Exact dimer ground states of a spin-½ chain with one dimer and a lone spin per cell

Each cell n ∈ ℤ has spins aₙ, bₙ and cₙ of length ½ (ħ = 1), in that order. With Tₙ = aₙ + bₙ,

H = D + λV, D = Σₙ 0.5 Tₙ², V = Σₙ [aₙ·Tₙ₊₁ + bₙ·Tₙ₊₁ − cₙ·Tₙ + aₙ₊₁·Tₙ].

Singlets on these dimers have energy 0. Bracket the range −λ₋ ≤ λ ≤ λ₊ in which no state is lower.

Bounds are rounded outwards (lower ones down, upper ones up), but values after ≈ are rounded to the nearest. Percentages come from the printed bounds.

If C is a spin, or a sum of spins, outside a dimer of total spin T, and has length at most ℓ, then −r T²/2 ≤ C·T ≤ ℓ T²/2, with r = 1 for ℓ = ½ and ℓ + 1 otherwise, the triplet being the worst case. H ≥ 0 as long as each dimer's term in D pays for its terms in λV.

For λ > 0, the terms of V, grouped by dimer, obey (aₙ₋₁ + bₙ₋₁ + aₙ₊₁)·Tₙ − cₙ·Tₙ ≥ −(5/2 + 1/2) Tₙ²/2, so λ₊ ≥ 1/3. H is also the sum of the translates of

0.25 T₁² + (1/6) T₂² + (1/12) T₃² + λ[0.5 a₁·T₂ + 0.5 a₂·T₃ + (2/3) b₁·T₂ + (1/3) b₂·T₃ − (5/6) c₁·T₁ − (1/6) c₂·T₂ + (2/3) a₂·T₁ + (1/3) a₃·T₂],

which on a₁…b₃ first turns negative at |λ| = 0.3706 for total spin 0, 0.3626 for 1, 0.3768 for 2 and 0.6163 for 3 (and no sooner for any other), so λ₊ ≥ 0.362.

Any state with ⟨λV⟩ < 0 wins once |λ| > ⟨D⟩/|⟨V⟩|. Trial states that gained little or nothing are left out. As a product state that repeats every two cells, couple b₁ + a₃ (spin 1) with a₂ to total spin ½, pointing up, so that, for example, ⟨b₁·a₂⟩ = −1/2, ⟨bᶻ₁⟩ = 1/3 and ⟨aᶻ₂⟩ = −1/6; point c₁ up and b₂, c₂ down. Per cell this has ⟨D⟩ = 61/72 and ⟨V⟩ = −11/6, so λ₊ ≤ 61/132 ≈ 0.4621. The best state of a finite run, with singlets and unpolarized lone spins elsewhere, gives λ₊ ≤ 0.4618 on a₁…c₄ (total spin 0). Matrix-product states of bond dimension χ give λ₊ ≤ 0.9831/2.4807 ≤ 0.3963 (χ = 4), 0.9674/2.4672 ≤ 0.3922 (χ = 8), 0.9645/2.4670 ≤ 0.391 (χ = 16) and 0.9640/2.4680 ≤ 0.3906 (χ = 32). The shares printed above for a₁…b₃ are rounded, so its optimized bound below is higher. Sharing each term among its copies in a cluster, equally or optimally, gives these lower bounds on λ₊:

best cluster tried of each length | equal shares | optimized | short of 0.3906 by | time
a₁…b₂ | 0.308 | 0.309 | 21% | 0.02 s
c₁…b₃ | 0.308 | 0.309 | 21% | 0.02 s
a₁…a₃ | 0.337 | 0.347 | 11% | 0.03 s
a₁…b₃ | 0.338 | 0.363 | 7.1% | 0.05 s
a₁…c₃ | 0.359 | 0.365 | 6.6% | 0.08 s
a₁…a₄ | 0.368 | 0.370 | 5.3% | 0.1 s
a₁…b₄ | 0.357 | 0.372 | 4.8% | 0.7 s
b₁…a₅ | 0.365 | 0.373 | 4.5% | 3 s

So 0.373 ≤ λ₊ ≤ 0.3906. The lower bound comes from the row b₁…a₅, and the upper from the state with χ = 32, by separate certificates that are not printed.

For λ < 0, the terms of −V, grouped by dimer, obey cₙ·Tₙ − (aₙ₋₁ + bₙ₋₁ + aₙ₊₁)·Tₙ ≥ −(1 + 3/2) Tₙ²/2, so λ₋ ≥ 2/5. H is also the sum of the translates of

0.375 T₁² + 0.125 T₂² + λ[a₁·T₂ + b₁·T₂ − 0.5 c₁·T₁ − 0.5 c₂·T₂ + a₂·T₁],

which on a₁…c₂ first turns negative at |λ| = 0.5000 for total spin 0, 0.4329 for 1, 0.5714 for 2 and 1.0000 for 3, so λ₋ ≥ 0.432.

As a product state that repeats every cell, point a₁, b₁ up and c₁ down. Per cell this has ⟨D⟩ = 1 and ⟨V⟩ = 2, so λ₋ ≤ 1/2. Matrix-product states give λ₋ ≤ 0.9969/2.2076 ≤ 0.4516 (χ = 4) and 0.9947/2.2074 ≤ 0.4507 (χ = 8). Clusters give these lower bounds on λ₋:

best cluster tried of each length | equal shares | optimized | short of 0.4507 by | time
a₁…b₂ | 0.428 | 0.429 | 4.8% | 0.02 s
a₁…c₂ | 0.432 | 0.4329 | 3.9% | 0.03 s
a₁…a₃ | 0.437 | 0.438 | 2.8% | 0.03 s
a₁…b₃ | 0.3999 | 0.440 | 2.4% | 0.05 s
a₁…c₃ | 0.439 | 0.4423 | 1.9% | 0.1 s
a₁…a₄ | 0.4426 | 0.4442 | 1.4% | 0.2 s
a₁…b₄ | 0.405 | 0.4448 | 1.3% | 1 s
a₁…c₄ | 0.4415 | 0.4458 | 1.1% | 5 s

So 0.4458 ≤ λ₋ ≤ 0.4507. The lower bound comes from the row a₁…c₄, and the upper from the state with χ = 8, by separate certificates that are not printed.